39 particles with the Riesz repulsion 1/r⁹ in a periodic 3D cell

39 identical classical particles lie in a periodic cell of volume 39, which is a cube. They and their images interact by v(r) = 1/r⁹. Enclose e₀, the least value of the energy per particle e.

Bounds are rounded outwards (lower ones down, upper ones up). Gaps come from the printed bounds.

The edges are 3.391, 3.391, 3.391, and the wave exp(2πik·x) with indices (n₁ n₂ n₃) has k² = q/11.5, where q = n₁² + n₂² + n₃². Take Ewald's split v = s + w with s = ∫ exp(−τr²) τ^(7/2) dτ/Γ(9/2) over τ > π, and let a hat denote the Fourier transform. Then e = b + ½ Σ s(r) + ½ Σ m ŵ(k). The first sum is over a particle's partners and images, averaged over particles, and the second over k ≠ 0, with m = |Σ exp(2πik·x)|²/1521. The constant is b = [ŵ(0) − w(0)]/2 = 0.825. Both sums are nonnegative, so e₀ ≥ 0.82.

A Bravais lattice fits if its reciprocal basis has integer indices with determinant ±39. The best found are:
basis | q | first three r (partners) | ½ Σ s | ½ Σ m ŵ | e, at most
(3 −1 1) (2 −1 −3) (1 3 −2) | 11, 14, 14 | 1.021 (2), 1.065 (2), 1.107 (2) | 1.442 | 0.254 | 2.53
(3 −2 0) (0 2 −3) (2 1 3) | 13, 13, 14 | 1.003 (2), 1.076 (2), 1.12 (2) | 1.48 | 0.25 | 2.56
(1 −3 −1) (0 2 −3) (3 2 0) | 11, 13, 13 | 1.007 (4), 1.076 (2), 1.224 (2) | 1.77 | 0.27 | 2.87
(3 −1 0) (0 2 −3) (1 2 3) | 10, 13, 14 | 0.976 (2), 1.025 (2), 1.09 (2) | 1.943 | 0.294 | 3.07
The best of 304 numerical descents is lower by 0.20. A particle's nearest partners average 4.72 at 1.06–1.10, 6.56 at 1.11–1.18, 0.41 at 1.21 and 0.21 at 1.33, and its verified energy gives e₀ ≤ 2.33.

Following Delsarte and Yudin, move a function g(x) = Σ g_k cos(2πk·x)/39 from the first sum to the second. Both stay nonnegative if g lies below s summed over images and g_k ≥ −ŵ(k), and the bound rises by [g₀ − g(0)]/2. Linear programs find g, and Taylor bounds on boxes prove the inequality. Gaps are relative to the 1.51 between b and the upper bound. Unused waves have g_k = 0, so their ½ Σ m ŵ is dropped, which is listed for the best trial on the same scale. The relaxed (dual) optimum can give an unused wave an impossible m ≤ −0.002, and the first with k² < 5.5 is named.
q up to | waves | lower bound | gap | dropped | violated | seconds
4 | 32 | 0.92 | 93% | 16% | m(2 1 0) = −0.35 | 0.3
8 | 92 | 1.52 | 54% | 15% | m(2 2 1) = −0.21 | 0.6
14 | 250 | 1.97 | 24% | 2.5% | m(3 3 1) = −0.097 | 0.7
27 | 618 | 2.11 | 15% | under 0.1% | m(4 3 2) = −0.054 | 1.9
42 | 1188 | 2.14 | 13% | under 0.1% | m(5 5 1) = −0.0069 | 6.5
56 | 1790 | 2.14 | 13% | under 0.1% | m(6 5 1) = −0.020 | 7.5
So 2.14 ≤ e₀ ≤ 2.33.

Some waves of the best certificate, with m averaged over those related by symmetry (uncertified; 0 means zero within the solvers' tolerance):
indices | number | q | k | ŵ | ŵ + g_k | m, relaxed | m, trial
(1 0 0) | 6 | 1 | 0.295 | 3.34 | 9.52 | 0 | 0.0002
(1 1 0) | 12 | 2 | 0.417 | 2.31 | 6.85 | 0 | 0.0002
(1 1 1) | 8 | 3 | 0.511 | 1.61 | 4.86 | 0 | 0.0002
(2 1 0) | 24 | 5 | 0.659 | 0.806 | 2.38 | 0 | 0.00045
(2 1 1) | 24 | 6 | 0.722 | 0.576 | 1.59 | 0 | 0.00056
(2 2 0) | 12 | 8 | 0.834 | 0.297 | 0.664 | 0 | 0.00090
(2 2 1) | 24 | 9 | 0.885 | 0.215 | 0.398 | 0 | 0.0013
(3 0 0) | 6 | 9 | 0.885 | 0.215 | 0.409 | 0 | 0.0023
(3 1 0) | 24 | 10 | 0.932 | 0.156 | 0.221 | 0 | 0.0024
(3 1 1) | 24 | 11 | 0.978 | 0.113 | 0.11 | 0 | 0.0022
(2 2 2) | 8 | 12 | 1.021 | 0.0824 | 0.045 | 0 | 0.0026
(3 2 0) | 24 | 13 | 1.063 | 0.0601 | 0.0081 | 0 | 0.0054
(3 2 1) | 48 | 14 | 1.103 | 0.0440 | 0 | 0.16 | 0.16
(4 0 0) | 6 | 16 | 1.180 | 0.0236 | 0 | 0.21 | 0.33
(3 2 2) | 24 | 17 | 1.216 | 0.0173 | 0 | 0.057 | 0.0031
(4 1 0) | 24 | 17 | 1.216 | 0.0173 | 0 | 0.094 | 0.0002
(3 3 0) | 12 | 18 | 1.251 | 0.0128 | 0 | 0.095 | 0.0050
(4 1 1) | 24 | 18 | 1.251 | 0.0128 | 0.0065 | 0 | 0.00045
(3 3 1) | 24 | 19 | 1.285 | 0.00939 | 0.0095 | 0 | 0.0017
(4 2 0) | 24 | 20 | 1.319 | 0.00692 | 0.0075 | 0 | 0.15
Over all waves, and from unrounded values, the trial's ½ Σ (ŵ + g_k) m is 50% of the gap, with 7% from (4 2 0), and its pairs' s − g is the rest.

The infinite fcc crystal has e = 2.21. That lies within the enclosure, so no frustration is proved.